Bounds on the lowest ²Σ⁺ and ⁴Σ⁺ levels of Be₂Li⁸⁺ (line, R = 1.25 bohr)

Three electrons move in the continuum around fixed nuclei: Be(1), Be(2) and Li lie on a line in that order, with spacing R, where R = 1.25. In atomic units Ĥ = h₁ + h₂ + h₃ + 1/r₁₂ + 1/r₁₃ + 1/r₂₃, with h = −∇²/2 − 4/r_Be(1) − 4/r_Be(2) − 3/r_Li. Energies omit the nuclear repulsion, 12/1.25 + 16/1.25 + 12/2.5 = 27.2. The point group is C∞v, of whose rotations about the z axis only multiples of 45° are used to sort the states. In each of the sectors ²Σ⁺ (totally symmetric) and ⁴Σ⁺, the levels are E₀ ≤ E₁ ≤ …, with each multiplet counted once. Enclose E₀.

Bounds are rounded outwards (lower ones and ρ down, upper ones up). Percentage gaps come from the printed numbers.

The simplest bound unites the centres. With the hydrogen-like g_A = −∇²/2 − 11/r_A, h = (4/11)g_Be(1) + (4/11)g_Be(2) + (3/11)g_Li, so dropping the repulsion and filling each g's shells gives at least −136.125 for doublets (1s² 2s) and −90.75 for quartets (1s 2s 2p). The states of h below −2.94 are counted by the eigenvalues above 1 of its Birman–Schwinger kernel. Expanding that in 1950 Sturmians, with a bound on the rest, shows that eigenvalue number 27 is at most 0.99, so there are only 26: 10×σ + 5×π + 2×δ + φ. Gaussian orbitals |i⟩ approximate those, and 4×σ + 3×π more allow for correlation. Bounds on their residuals prove h ≥ Σ eᵢ|i⟩⟨i| − 2.94(1 − P), where P projects on all 36. These are the main ones used below, with their radius about the centre of charge, their mean inverse distance from each kind of centre (which shows where they sit) and their e:

orbital | √⟨r²⟩ | ⟨1/r_Be(1)⟩ | ⟨1/r_Be(2)⟩ | ⟨1/r_Li⟩ | e
1σ | 0.514 | 0.99 | 3.77 | 0.78 | −13.720
2σ | 1.14 | 3.80 | 1.10 | 0.45 | −12.358
3σ | 1.35 | 0.46 | 0.96 | 2.93 | −9.365
1π | 1.06 | 0.83 | 1.20 | 0.65 | −6.862
4σ | 1.1 | 1.34 | 1.38 | 0.71 | −6.499
5σ | 1.3 | 0.62 | 1.18 | 1.02 | −5.794
6σ | 1.9 | 1.11 | 0.67 | 0.48 | −4.931
1δ | 1.6 | 0.61 | 0.75 | 0.54 | −4.408
1φ | 2.2 | 0.46 | 0.52 | 0.43 | −3.006

Without repulsion a configuration has its bare energy, the sum of its e. Bazley's projection restores part of the repulsion: by Cauchy–Schwarz, 1/r₁₂ is at least the operator that is (Q r₁₂ Q)⁻¹ on a set Q of orbital pairs and 0 elsewhere. One use of it is to split Ĥ into pairs, as half the sum of hᵢ + hⱼ + 2/rᵢⱼ. Each term is then above −24.468 (³Σ⁺) as a triplet and −24.663 (¹Σ⁺) as a singlet. That gives (3/4)(−24.468 − 24.663) ≥ −36.849 for doublets, which have on average 3/2 pairs of each kind, and (3/2)(−24.468) ≥ −36.702 for quartets, whose three pairs are all triplets. With the three projected repulsions kept together, a state with an electron outside P is only known to lie above the other two electrons' bound plus that electron's −2.94. That is a ceiling on the bounds, at −25.730 − 2.94 = −28.670 for doublets and −25.266 − 2.94 = −28.206 for quartets. With all pairs in Q, the sectors with the lowest bounds are:

sector | lowest configuration | bare | configurations | E₀ ≥
²Σ⁺ | (1σ)² 2σ | −13.720 − 13.720 − 12.358 = −39.798 | 2038 | −36.049
²Π | (1σ)² 1π | −13.720 − 13.720 − 6.862 = −34.302 | 2744 | −30.761
²Δ | (1σ)² 1δ | −13.720 − 13.720 − 4.408 = −31.848 | 1860 | −28.890
²Φ | (1σ)² 1φ | −13.720 − 13.720 − 3.006 = −30.446 | 1141 | ceiling
⁴Σ⁺ | 1σ 2σ 3σ | −13.720 − 12.358 − 9.365 = −35.443 | 842 | −33.361
⁴Π | 1σ 2σ 1π | −13.720 − 12.358 − 6.862 = −32.940 | 1274 | −30.388
⁴Δ | 1σ 2σ 1δ | −13.720 − 12.358 − 4.408 = −30.486 | 850 | −28.463
⁴Φ | 1σ 2σ 1φ | −13.720 − 12.358 − 3.006 = −29.084 | 511 | ceiling

The next bare energies in ²Σ⁺ are 1σ (2σ)² at −38.436, (1σ)² 3σ at −36.805 and 1σ 2σ 3σ at −35.443. The next bare energies in ⁴Σ⁺ are 1σ 2σ 4σ at −32.577, 1σ 2σ 5σ at −31.872 and 1σ 2σ 6σ at −31.009. With Q limited to pairs of the lowest orbitals (29 s in all), the ceiling and the first two levels' bounds are:

orbitals | ²Σ⁺ ceiling | E₀ ≥ | E₁ ≥ | ⁴Σ⁺ ceiling | E₀ ≥ | E₁ ≥
2 | −28.808 | −36.410 | −35.234 | −28.255 | −34.681 | −31.815
3 | −28.793 | −36.387 | −35.089 | −28.249 | −33.473 | −31.809
5 | −28.786 | −36.378 | −35.089 | −28.249 | −33.473 | −31.809
7 | −28.751 | −36.276 | −34.973 | −28.228 | −33.417 | −30.220
12 | −28.748 | −36.255 | −34.929 | −28.223 | −33.410 | −30.020
18 | −28.739 | −36.228 | −34.904 | −28.221 | −33.394 | −29.982
26 | −28.734 | −36.218 | −34.891 | −28.218 | −33.386 | −29.949
31 | −28.719 | −36.173 | −34.800 | −28.213 | −33.379 | −29.935
36 | −28.670 | −36.049 | −34.689 | −28.206 | −33.361 | −29.853

For a normalized ψ of K symmetrized correlated Gaussians, λ = ⟨Ĥ⟩ is an upper bound and r = (Ĥ − λ)ψ is the residual. If λ < ρ ≤ E₁, then (Ĥ − E₀)(Ĥ − ρ) ≥ 0, which gives Temple's E₀ ≥ λ − ‖r‖²/(ρ − λ). Even with half its kinetic energy, h is certified to stay above −26. So with T the electrons' kinetic energy and any s > 0, Ĥ + c ≥ (T + s)/2 for c = 78 + s/2. Dividing the product by Ĥ + c discounts the residual's short wavelengths, and gives the weighted bound E₀ ≥ λ − μ(ρ + c)/(ρ − λ) for a certified μ ≥ 2⟨r|(T + s)⁻¹|r⟩. Both norms are rounded up far enough to cover the rounding of λ.

²Σ⁺ has ρ = −34.69, s = 20 and c = 88:

K | λ | ‖r‖² | μ | Temple's bound | weighted bound | seconds
4 | −35.195 | 159 | 0.731 | −350.1 | −112.363 | 0.3
8 | −35.504 | 116 | 0.254 | −178.1 | −52.139 | 0.7
16 | −35.647 | 87.6 | 0.149 | −127.2 | −43.948 | 1.8
32 | −35.718 | 56.5 | 0.0616 | −90.7 | −38.913 | 4.0
64 | −35.744 | 34.1 | 0.0184 | −68.1 | −36.675 | 13
128 | −35.751 | 17.8 | 0.00485 | −52.6 | −35.995 | 43
256 | −35.7538 | 9.73 | 0.00109 | −44.91 | −35.8085 | 160

In the last row ρ − λ = 1.0638, so the weighted bound subtracts 0.00109·53.31/1.0638 ≤ 0.0547.

⁴Σ⁺ has ρ = −29.853, s = 20 and c = 88:

K | λ | ‖r‖² | μ | Temple's bound | weighted bound | seconds
4 | −32.594 | 170 | 1.08 | −94.7 | −55.505 | 0.3
8 | −33.020 | 121 | 0.376 | −71.3 | −39.924 | 0.6
16 | −33.199 | 80.5 | 0.130 | −57.3 | −35.459 | 1.5
32 | −33.257 | 45.5 | 0.0388 | −46.7 | −33.920 | 3.9
64 | −33.273 | 23.7 | 0.00933 | −40.21 | −33.432 | 12
128 | −33.2770 | 11.5 | 0.00205 | −36.64 | −33.3119 | 44
256 | −33.27783 | 6.09 | 0.000395 | −35.06 | −33.28454 | 170

In the last row ρ − λ = 3.42483, so the weighted bound subtracts 0.000395·58.147/3.42483 ≤ 0.00671.

Here are the lower bounds together. In brackets is each one's gap to the best upper bound, relative to the ionization energy (the ion's ground energy, from a separate trial function, less this level's upper bound: −25.604 + 35.753 = 10.149 for ²Σ⁺) and the mean electron repulsion (2.077 for ⁴Σ⁺).

method | ²Σ⁺ | ⁴Σ⁺
united centres | −136.125 (989%) | −90.75 (2767%)
bare | −39.798 (40%) | −35.443 (104%)
pairs | −36.849 (11%) | −36.702 (165%)
Bazley, 36 orbitals | −36.049 (2.9%) | −33.361 (4.0%)
Temple | −44.91 (90%) | −35.06 (86%)
weighted | −35.8085 (0.54%) | −33.28454 (0.32%)
E₀ ∈ | [−35.8085, −35.7538] | [−33.28454, −33.27783]

⁴Σ⁺ − ²Σ⁺ is in [2.46926, 2.53067], and the first row whose bound on ⁴Σ⁺ proves that order is "bare". Adding 27.2 for the centres puts ²Σ⁺ above −8.609, at least 12.988 above separated ground-state Be²⁺ + Be³⁺ + Li³⁺ (at most −(4 − 5/16)² − 8 ≤ −21.597, by a screened 1s² trial function). Adding 27.2 for the centres puts ⁴Σ⁺ above −6.085, at least 14.415 above separated ground-state Be³⁺ + Be³⁺ + Li²⁺ (−8 − 8 − 9/2 = −20.5). The lowest doublet is ²Σ⁺, as the same methods give ²Π ≥ −30.761, ²Δ ≥ −28.890 and at least −28.670 in every other sector. The lowest quartet is ⁴Σ⁺, as the same methods give ⁴Π ≥ −30.388, ⁴Δ ≥ −28.463 and at least −28.206 in every other sector. The last trial functions have these means, which are not bounds (Σ runs over the electrons or their pairs, and equivalent centres are averaged):

state | kinetic energy | r₁₂ | Σ1/rᵢⱼ | Σ1/r_Be(1) | Σ1/r_Be(2) | Σ1/r_Li
²Σ⁺ | 21.457 | 1.12 | 3.754 | 5.755 | 7.923 | 2.084
⁴Σ⁺ | 21.278 | 1.69 | 2.077 | 5.243 | 5.751 | 4.219